Moment hierarchy for a compass-type model on the J₁–J₂–J₃ square lattice, K = (−1, −1, −0.6)

Spins 1/2 with Pauli matrices σ = (X, Y, Z) sit on the infinite J₁–J₂–J₃ square lattice. Its 2D cell has one site (A), and A(1,0) is A shifted by (1,0) cells. Each cell's six bonds form three symmetry classes:
class 1, K₁ = −1: x-bonds A–A(1,0), A–A(0,1) (first neighbours, making a connected net)
class 2, K₂ = −1: y-bond A–A(1,1); z-bond A–A(1,−1) (second neighbours, making separate nets)
class 3, K₃ = −0.6: x-bonds A–A(2,0), A–A(0,2) (third neighbours, making separate nets)
H = Σ K σᵞᵢσᵞⱼ counts each bond once. Here γ is the bond's own axis. Bound the ground-state energy per site, e.

Bounds and proved ranges are rounded outwards (lower ends down, upper ends up). Gaps and percentages come from the printed numbers.

Let k₁, k₂, k₃ be the means of ⟨σᵞσᵞ⟩ over each class. Then e = −2k₁ − 2k₂ − 1.2 k₃. A symmetry that permutes the bonds' axes permutes X, Y and Z with them, by a rotation that includes time reversal if the permutation is odd. Squares give a first bound. Products are symmetrized, so that anticommuting strings cancel, and a string outside H is bounded by ±1.
Call A site 0 and A(1,0), A(−1,0), A(0,1), A(0,−1), A(1,1), A(−1,−1), A(1,−1), A(−1,1), A(2,0), A(−2,0), A(0,2), A(0,−2) sites 1 to 12, with T₁ = X₀X₁+X₀X₂+X₀X₃+X₀X₄, T₂ = Y₀Y₅+Y₀Y₆+Z₀Z₇+Z₀Z₈ and T₃ = X₀X₉+X₀X₁₀+X₀X₁₁+X₀X₁₂. For V = −6.9 + T₁ + 0.9 T₂ + 0.6 T₃,
  0 ≤ V² = 47.61 − 13.8 T₁ − 12.42 T₂ − 8.28 T₃ + T₁² + 1.8 T₁T₂ + 1.2 T₁T₃ + 0.81 T₂² + 1.08 T₂T₃ + 0.36 T₃².
On average T₁ = 4k₁, T₂ = 4k₂, T₃ = 4k₃, T₁² ≤ 12 + 4k₃, T₁T₂ = 0, T₁T₃ ≤ 12 + 4k₁, T₂² ≤ 8, T₂T₃ = 0 and T₃² ≤ 16, so −50.4 k₁ − 49.68 k₂ − 29.12 k₃ ≥ −86.25.
Multiplying by 0.03968 gives e ≥ −3.4224 + R, with the remainder R = −0.00013 k₁ − 0.0287 k₂ − 0.04452 k₃ (rounded away from zero). Since k₁ ≤ 1, k₂ ≤ 1 and k₃ ≤ 1, R ≥ −0.07335. So e ≥ −3.4958.

Any state bounds e from above. These repeat a unit along the given cell vectors, perhaps with commuting or disjoint gates on top, so that interval arithmetic can evaluate them on the infinite lattice.
optimized unit | repeated by | e ≤
one unentangled spin | (1,0) (0,1) | −3.2 + 10⁻⁶
one spin with 6 commuting gates exp(−iθSᶻSᶻ), one a bond, in local axes | (1,0) (0,1) | −3.2774
one 15-site cluster | (4,1) (1,4) | −3.2443
one 16-site cluster joined by three 4-site gates | (4,0) (0,4) | −3.2607

The matrix ⟨P†Q⟩ over any list of operators is positive semidefinite in every state. A ground state averaged over symmetries keeps its energy, so entries can be equated under translations and 8 point operations, and many vanish or coincide by spin symmetries and time reversal. Optimizing over the remaining entries, or moments, is a semidefinite program, whose dual certificate is verified in interval arithmetic. The list is centred on A, with 1 included, and reach is the sum of an operator's sites' distances from the centre, in bonds. For example, with A, A(1,0), A(1,1), A(1,−1) as sites 0 to 3, the matrix's real part includes
P \ Q | X₀ | X₁ | iY₀Z₃ | iZ₀Y₂
X₀ | 1 | k₁ | −k₂ | k₂
X₁ | k₁ | 1 | 0 | 0
iY₀Z₃ | −k₂ | 0 | 1 | 0
iZ₀Y₂ | k₂ | 0 | 0 | 1

rung | operators added (how many) | moments | e ≥ | relative gap to −3.2774 | uncertified k₁, k₂, k₃ | seconds
1 | X, Y, Z to reach 1 (39); H's own bond strings to reach 1 (12) | 16 | −3.4315 | 4.7% | 0.93, 0.23, 0.93 | <0.1
2 | X, Y, Z to reach 5 (663); H's own bond strings to reach 4 (178) | 530 | −3.4315 | 4.7% | 0.93, 0.23, 0.93 | 1
3 | other Pauli strings on bonds to reach 2 (336) | 1122 | −3.2865 | 0.28% | 0.97, 0.09, 0.97 | 4
4 | other Pauli strings on bonds to reach 4 (1424) | 3272 | −3.2862 | 0.27% | 0.97, 0.09, 0.97 | 31

Starting from rung 3's −3.2865, each group of operators is either dropped or extended by one shell, and the extensions' gains were used to choose rung 4:
operators | e ≥ if dropped | next reach (how many) | moments | e ≥ if extended
X, Y, Z | −3.3065 | not run | – | –
H's own bond strings | −3.2865 | 5 (314) | 1542 | −3.2864
other Pauli strings on bonds | −3.4315 | 3 (912) | 2367 | −3.2863
Dropping other Pauli strings on bonds costs most, 0.145 or 1593% of that rung's gap.

Rung 4 raises the −3.4958 worked out above to −3.2862, with a separate certificate that isn't printed. So −3.2862 ≤ e ≤ −3.2774, which is 0.0774 to 0.0862 below the unentangled state's −3.2. Diagonalizing 16 sites with periods (3,2) (2,−4) gives an uncertified −3.2784. Minimizing and maximizing a mean under rung 3 and e ≤ −3.2774 bounds it too.
symmetry-averaged mean | rung 4, uncertified | best trial state | proved range
k₁ | 0.973 | 0.976 | 0.952 to 0.988
k₂ | 0.088 | 0.077 | 0.059 to 0.118
k₃ | 0.971 | 0.976 | 0.947 to 0.987

At other values of K₃, rung 3 and a state with commuting gates, its repeating unit and angles chosen afresh for each row, give these bounds, beside the rung's uncertified means:
K₃ | e ≥ | e ≤ | relative gap | k₁ | k₂ | k₃
−1.2 | −4.4616 | −4.4565 | 0.11% | 0.99 | 0.06 | 0.99
−1 | −4.0681 | −4.0621 | 0.15% | 0.98 | 0.07 | 0.98
−0.8 | −3.6761 | −3.6689 | 0.20% | 0.98 | 0.08 | 0.98
−0.4 | −2.9003 | −2.8882 | 0.42% | 0.96 | 0.10 | 0.96
−0.2 | −2.5200 | −2.5025 | 0.70% | 0.95 | 0.12 | 0.94
0.2 | −1.8089 | −1.7505 | 3.3% | 0.84 | 0.22 | 0.78